Bounds on the magnetization of the extended Hubbard model on a chain with four-rings and four sites per cell at n = 1

Spin-½ electrons move on an infinite one-dimensional lattice with sites A, B, C and D in each cell. Each cell's bonds, with the far end's cell offset in brackets, are of three types:
  α: A–B, A–D
  β: B–C, C–D
  γ: A–A(1)
Coordination numbers are 4 for A, and 2 for B, C and D.

  H = Σ_bonds [−t T_ij + V q_i q_j] + Σ_sites (U/2) q_i²,

with T_ij = Σ_σ (c†_iσ c_jσ + h.c.) and q_i = n_i − 1. Here t = 1, V = 1 and U = 8. There is n = 1 electron per site. Let m be twice the total Sᶻ per site, and e(m) the lowest energy per site at that m. How large can m be in a ground state, with and without a field term −b m?

Bounds are rounded outwards (lower ones down, upper ones up), the lines' intercepts down and trial values Φ up. Percentages come from the printed numbers, and the percentage of saturation is rounded up.

Lower bounds come from Anderson's argument. In a symmetry-averaged state equivalent terms have equal means, so one cell of H − 2bSᶻ has the same mean as any cluster operator h with the same total coefficient for each type of term. That mean is at least the lowest level of h over all particle numbers. The equivalent sites are B ~ D. The coefficients are optimized on the sites A0 B0 C0 A1, and then on A0 B0 C0 D0 A1 B1 C1 D1, in 5 s a point. Sites are named by position, so B1 is site B of cell 1. Upper bounds are from matrix-product states of bond dimension up to 56. The gap between the two is given relative to the energy 0.411 that the lowest trial state gains over uncorrelated sites, filled at random so as to minimize just the on-site terms. These have energy 0.

At m = 1/4, with sites numbered from 1 as listed, the coefficients on four sites, at b = 0.5, round to
  h = −2 T_12 − 2 T_23 − T_14 + 4.37 q_1² − 0.37 q_4² + 8 q_2² + 4 q_3² + 2 q_1 q_2 + 2 q_2 q_3 + q_1 q_4 − 0.73 Sᶻ_1 − 0.27 Sᶻ_4 − 2 Sᶻ_2 − Sᶻ_3.
With 0, 1, 2, … electrons the lowest levels are about 21.00, 6.85, 0.79, −3.089, −3.090, −3.089, 0.79, 6.85, 21.00. The proved minimum gives e ≥ [−3.0903 + 0.5]/4 ≥ −0.648.

At m = 5/6, the coefficients on four sites, at b = 1.38, round to
  h = −2 T_12 − 2 T_23 − T_14 + 4.3 q_1² − 0.3 q_4² + 8 q_2² + 4 q_3² + 2 q_1 q_2 + 2 q_2 q_3 + q_1 q_4 − 1.74 Sᶻ_1 − 1.02 Sᶻ_4 − 5.52 Sᶻ_2 − 2.76 Sᶻ_3.
The levels are about 21.00, 5.23, −1.06, −5.520, −5.523, −5.520, −1.06, 5.23, 21.00. The proved minimum gives e ≥ [−5.5235 + 1.38 × 10/3]/4 ≥ −0.231.

The table's other lower bounds, including all those on 8 sites, come from separate certificates that are not shown. Unless stated otherwise, what follows uses the better lower bound in each row. Full polarization is m = 1. Each certificate holds at every m, as a line of slope b below e(m).
m | lower bound, 4 sites | lower bound, 8 sites | upper bound | gap | the better bound's line
0 | −0.743 | −0.528 | −0.411 | 28% | −0.528
1/4 | −0.648 | −0.519 | −0.383 | 33% | −0.529 + 0.039m
1/2 | −0.518 | −0.428 | −0.317 | 27% | −0.638 + 0.42m
2/3 | −0.425 | −0.358 | −0.234 | 30% | −0.64 + 0.422m
3/4 | −0.346 | −0.323 | −0.189 | 33% | −0.719 + 0.528m
5/6 | −0.231 | −0.215 | −0.135 | 19% | −1.29 + 1.289m
The fully polarized state is a single product state, with e(1) = 0 exactly.

Without a field, no line may lie above a trial energy at the ground state's m. Here the state with m = 0 reaches −0.411, so m ≤ (−0.411 + 0.638)/0.42 ≤ 0.55. That is 55% of saturation at most. By convexity and spin reversal e(0) is the minimum, so full polarization costs at least 0.000 + 0.411 = 0.411 and at most 0.000 + 0.528 = 0.528 per site. To beat the state with m = 5/6, saturation needs b ≥ (0.000 + 0.135)/(1/6) ≥ 0.810.

In a field, m minimizes e − bm. A line a + sm and a trial value Φ of e − bm then require a + (s − b)m ≤ Φ.
  At b = 0.3 the state with m = 1/2 reaches −0.467, so m ≤ (−0.467 + 1.290)/(1.289 − 0.3) ≤ 0.84.
  At b = 0.5 the state with m = 2/3 reaches −0.567, so m ≥ (−0.567 + 0.529)/(0.039 − 0.5) ≥ 0.08 and m ≤ (−0.567 + 1.290)/(1.289 − 0.5) ≤ 0.92.
  At b = 0.8 the state with m = 5/6 reaches −0.801, so m ≥ (−0.801 + 0.638)/(0.42 − 0.8) ≥ 0.42.
  At b = 1 the state with m = 1 reaches −1.000, so m ≥ (−1.000 + 0.638)/(0.42 − 1) ≥ 0.62.

Convexity also brackets the field that holds a given m between chords (lower limits under 0.01 are left out):
  m = 1/4: b ≤ (−0.135 + 0.519)/(7/12) ≤ 0.66
  m = 1/2: b ≤ (0.000 + 0.428)/0.5 ≤ 0.86
  m = 2/3: b ≥ (−0.358 + 0.411)/(2/3) ≥ 0.07 and b ≤ (0.000 + 0.358)/(1/3) ≤ 1.08
  m = 3/4: b ≥ (−0.323 + 0.383)/0.5 ≥ 0.12 and b ≤ (0.000 + 0.323)/0.25 ≤ 1.30
  m = 5/6: b ≥ (−0.215 + 0.317)/(1/3) ≥ 0.30 and b ≤ (0.000 + 0.215)/(1/6) ≤ 1.29